The Ising ferromagnet in a field on a three-dimensional net with coordination 4 and 5, from its Lee–Yang zeros

The infinite net has sites A to E in each cell (r₁,r₂,r₃). The bonds are A–B, A–C, A–D(1,0,0), A–D(1,0,−1), B–C(1,−1,0), B–D, B–E, B–E(0,0,−1), C–D, C–E(0,1,0), C–E(0,1,−1) and their translates, where a bare letter means cell 0. Relative to all spins up, each bond of unlike spins has weight u = e^(−2βJ) = 3/5, and each down spin z = e^(−2βh) = 1/3. Bound p = lim (ln Z)/N per site.

Bounds are rounded outwards (lower ones down, upper ones up), and the table's gaps come from the printed numbers.

By Lee and Yang all zeros lie at z = e^(iθ), so p is the mean of g(x) = ½ ln(4/9 + (1/3)x) over x = 2 − 2cos θ in [0, 4], and g's derivatives alternate in sign. The cluster expansion p = Σ bₖzᵏ gives cₖ = ⟨cos kθ⟩ = −k bₖ, and then ⟨x⟩ = 2 − 2c₁, ⟨x²⟩ = 6 − 8c₁ + 2c₂, and so on.

A cell has three sites of coordination 4 and two sites of coordination 5, eleven bonds, no triangles and two four-rings. Expanding the density of down spins on Weitz's tree of self-avoiding walks gives, per cell of five sites:
5b₁ = 3u⁴ + 2u⁵, so c₁ ≈ −0.1089
5b₂ = 2u⁶ + 8u⁷ − (5/2)u⁸ − 8u⁹ − 2u¹⁰, so c₂ ≈ −0.07302
5b₃ = 2u⁸ + 20u⁹ + 8u¹⁰ − 48u¹¹ − 33u¹² + 26u¹³ + 24u¹⁴ + (8/3)u¹⁵, so c₃ ≈ −0.05494
5b₄ = 4u¹⁰ + 44u¹¹ + 73u¹² − 160u¹³ − 306u¹⁴ + 136u¹⁵ + (1559/4)u¹⁶ + 48u¹⁷ − 158u¹⁸ − 68u¹⁹ − 4u²⁰, so c₄ ≈ −0.04451
5b₅ = 14u¹² + 94u¹³ + 310u¹⁴ − 312u¹⁵ − 1751u¹⁶ − 188u¹⁷ + 3276u¹⁸ + 1680u¹⁹ − (12237/5)u²⁰ − 2032u²¹ + 414u²² + 752u²³ + 185u²⁴ + (32/5)u²⁵, so c₅ ≈ −0.03699
5b₆ = 52u¹⁴ + 250u¹⁵ + 968u¹⁶ − 36u¹⁷ − (21766/3)u¹⁸ − 6506u¹⁹ + 17349u²⁰ + (68672/3)u²¹ − 16234u²² − 32962u²³ + (7147/6)u²⁴ + 21492u²⁵ + 7048u²⁶ − (13922/3)u²⁷ − 3109u²⁸ − 488u²⁹ − (32/3)u³⁰, so c₆ ≈ −0.03166
The next cₖ are about −0.0274, −0.0242, −0.0215, −0.0191.

For k = 0, 1, …, the moments mₖ = ⟨xᵏ⟩ begin 1, 34652/15625, then about 6.72487, 22.4995, 78.8935, 284.326. The means of (4 − x)xᵏ begin 27848/15625, then about 2.14604, 4.39994, 11.1046, 31.2484. These means, and the rules and series below, use the unrounded cₖ.

A Gauss, Radau or Lobatto rule replaces the spectrum by a few weighted nodes with the same moments up to order K, fixing none, one or both ends of x's range as nodes. The others are the roots of a polynomial that is orthogonal under the weight which vanishes at those ends. The rule integrates a Hermite interpolant of g, whose remainder has one sign, so rules with a node at 0 give lower bounds and the others upper bounds.
K = 1: Lobatto gives 0.4456 g(0) + 0.5544 g(4) ≈ −0.1807 + 0.1595, so p ≥ −0.022.
   Gauss gives g(2.218), so p ≤ 0.085.
K = 2: Radau gives 0.2686 g(0) + 0.7314 g(3.032) ≈ −0.109 + 0.137, so p ≥ 0.028.
   Radau gives 0.6375 g(1.204) + 0.3625 g(4) ≈ −0.053 + 0.104, so p ≤ 0.051.
K = 3: Lobatto gives 0.18389 g(0) + 0.53685 g(2.050) + 0.27926 g(4) ≈ −0.0746 + 0.0323 + 0.0803, so p ≥ 0.0380.
   Gauss, from the roots of x² − 4.19894x + 2.58725, gives 0.45618 g(0.75020) + 0.5438 g(3.449) ≈ −0.0831 + 0.1268, so p ≤ 0.0437.
K = 4: Radau, from the roots of x² − 5.06162x + 5.20316, gives 0.13506 g(0) + 0.41937 g(1.4345) + 0.44557 g(3.6271) ≈ −0.0548 − 0.0169 + 0.1120, so p ≥ 0.0403.
   Radau, from the roots of x² − 3.1977x + 1.3816, gives 0.3488 g(0.5150) + 0.43009 g(2.6827) + 0.22107 g(4) ≈ −0.08447 + 0.06272 + 0.06360, so p ≤ 0.0419.

Gaps are relative to the last row's midpoint, p ≈ 0.0412, and K = 9 is skipped.
K | p ≥ | p ≤ | gap/p
5 | 0.04097 | 0.04138 | 1.0%
6 | 0.04113 | 0.04126 | 0.32%
7 | 0.041182 | 0.041216 | 0.083%
8 | 0.0411951 | 0.0412049 | 0.024%
10 | 0.04120004 | 0.04120091 | 0.0021%
These rules and 10 exact moments took 7 s. Up to K = 1 the lower rules don't beat the trivial p ≥ 0. The cluster expansion begins with about 0.03629 + 0.004057 + 0.0006782 + 0.0001374 ≈ 0.04116. Over a range of z, until the bounds grow wide, K = 8 gives:
z | p ≥ | p ≤
1/10 | 0.011271 | 0.011272
1/4 | 0.029835 | 0.029837
1/3 | 0.041195 | 0.041205
1/2 | 0.06671 | 0.06706
3/4 | 0.110 | 0.122

The magnetization is M = ⟨(8/9)/(4/9 + (1/3)x)⟩. That function's derivatives have the opposite signs, so the K = 10 rules swap sides and give 0.905593 ≤ M ≤ 0.905612. Using only |cₖ| ≤ 1 beyond order 10 would leave a gap of 1.5×10⁻⁶ in p, 1.7 times the one in the row K = 10.